Temple and Schur bounds for Mn₄ as a cubane

Sites 1, 4 are Mn³⁺ (s = 2); sites 2, 3 are Mn⁴⁺ (s = 3/2). H = Σ J Sᵢ·Sⱼ over 6 bonds (model values, cm⁻¹):
J = 60 on 1–2, 1–3, 2–4
J = 20 on 2–3
J = −10 on 3–4
J = −3 on 1–4
Bound E(S), the lowest energy of total spin S, and find the ground state's spin.

Bounds are rounded outwards (lower ones down, upper ones up), and the squared elements w and the terms of Schur's sum are rounded up. Errors and differences come from the printed numbers.

With S(…) summing spins, H is H₀ = 60 S₁·S₃ − 3 S(1,3)·S₄ + 60 S(1,3,4)·S₂ plus V = −40 S₂·S₃ − 7 S₃·S₄. If S(1,3) and S(1,3,4) have spins a and b, H₀ has Kambe's levels ε = 31.5 a(a+1) − 31.5 b(b+1) + 30 S(S+1) − 396. Piece by piece,
  −40 S₂·S₃ ≥ −40×(3/2)×(3/2) = −90
  −7 S₃·S₄ ≥ −7×(3/2)×2 = −21
So V ≥ −90 − 21 = −111.

By Weyl, a sector's nth level is at least its nth ε − 111; ρ is this bound for n = 2. Its first Kambe state has ⟨H⟩ = η ≥ E, where each bond of V adds J × projection factors × the dot product of the groups it joins. V's squared elements w to other states follow from 6j symbols, and only nonzero ones are listed. Temple gives E ≥ η − Σw/(ρ − η) if η < ρ. The Schur complement gives E ≥ L if L < ρ and Σ w/(ε − 111 − L) ≤ η − L.

S = 1, 10 multiplets: (a, b) = (1/2, 5/2) at ε = −588, (3/2, 5/2) at −493.5, (1/2, 3/2) at −430.5, (3/2, 3/2) at −336, …
  η = −588 − 40×(−1/5)×(−21/4) − 7×(−1) = −623, and ρ = −604.5.
  To (3/2, 5/2) at −493.5: w = (−3×40 + 5×7)²×7/25 = 2023
  To (1/2, 3/2) at −430.5: w = 40²×9/25 = 576
  To (3/2, 3/2) at −336: w = 40²×9/50 = 288
  Temple: E ≥ −623 − 2887/18.5 ≥ −779.1, worse than Weyl's −699.
  Schur: L = −663.5 works, as 2023/59 + 576/122 + 288/216.5 ≤ 34.29 + 4.73 + 1.34 = 40.36 ≤ 40.5.

S = 2, 13 multiplets: (a, b) = (3/2, 7/2) at ε = −594, (1/2, 5/2) at −468, (5/2, 7/2) at −436.5, (3/2, 5/2) at −373.5, …
  η = −594 − 40×(3/35)×(−27/4) − 7×(1/5)×3 = −20127/35, between −575.06 and −575.05, and ρ = −579.
  To (1/2, 5/2) at −468: w = 40²×12/7 < 2743
  To (5/2, 7/2) at −436.5: w = (−3×40 + 7×7)²×18/175 < 518.6
  To (3/2, 5/2) at −373.5: w = 40²×48/1225 < 62.7
  To (5/2, 5/2) at −216: w = 40²×6/175 < 54.86
  Temple fails, as η ≥ ρ.
  Schur: L = −632.8 works, as 2743/53.8 + 518.6/85.3 + 62.7/148.3 + 54.86/305.8 ≤ 50.99 + 6.08 + 0.43 + 0.18 = 57.68 ≤ 57.74.

S = 3, 13 multiplets: (a, b) = (5/2, 9/2) at ε = −540, (3/2, 7/2) at −414, (7/2, 9/2) at −319.5, (1/2, 5/2) at −288, …
  η = −540 − 40×(13/63)×(−33/4) − 7×(13/35)×5 = −10183/21, between −484.91 and −484.9, and ρ = −525.
  To (3/2, 7/2) at −414: w = 40²×7/4 = 2800
  To (7/2, 9/2) at −319.5: w = (−40 + 3×7)²×44/147 < 108.1
  To (5/2, 7/2) at −256.5: w = 40²×169/882 < 306.6
  To (7/2, 7/2) at −36: w = 40²×1/147 < 10.89
  Temple fails, as η ≥ ρ.
  Schur: L = −562.4 works, as 2800/37.4 + 108.1/131.9 + 306.6/194.9 + 10.89/415.4 ≤ 74.87 + 0.82 + 1.58 + 0.03 = 77.3 ≤ 77.49.

S = 0, 4 multiplets: (a, b) = (1/2, 3/2) at ε = −490.5, (3/2, 3/2) at −396, (5/2, 3/2) at −238.5, (7/2, 3/2) at −18.
  η = −490.5 − 40×(1/5)×(−15/4) − 7×(−1)×(−3/2) = −471, and ρ = −507.
  To (3/2, 3/2) at −396: w = (−40 + 7)²×9/2 = 4900.5
  Temple fails, as η ≥ ρ.
  Schur: L = −561.3 works, as 4900.5/54.3 ≤ 90.25 ≤ 90.3.

Diagonalization certifies −637.9792 ≤ E(1) ≤ −637.9791. Errors from that upper end, relative to η − E ≈ −623 + 637.9791 = 14.9791, with Schur and Ritz keeping the lowest Kambe states exactly:
  Weyl: ≥ −699 (407%)
  Temple: ≥ −779.1 (942%)
  1 state: ≥ −663.5 (170%), ≤ −623 (100%)
  2 states: ≥ −639.6 (11%), ≤ −635.7 (15%)
  3 states: ≥ −638.98 (6.7%), ≤ −636.7 (8.5%)
  5 states: ≥ −638.012 (0.22%), ≤ −637.919 (0.40%)
  9 states: ≥ −637.9792 (<0.01%), ≤ −637.9791 (<0.01%)
Second-order perturbation theory, −623 − 2023/94.5 − 576/157.5 − 288/252 ≈ −649.2, is too low by 75% of η − E.

For other spins Weyl gives E(4) ≥ −537 from (7/2, 11/2), E(5) ≥ −237 from (7/2, 11/2), E(6) ≥ 123 from (7/2, 11/2), and no less for the rest. So S = 1 is lowest, by between −632.8 + 637.9791 = 5.1791 and −575.05 + 637.9792 = 62.9292 cm⁻¹.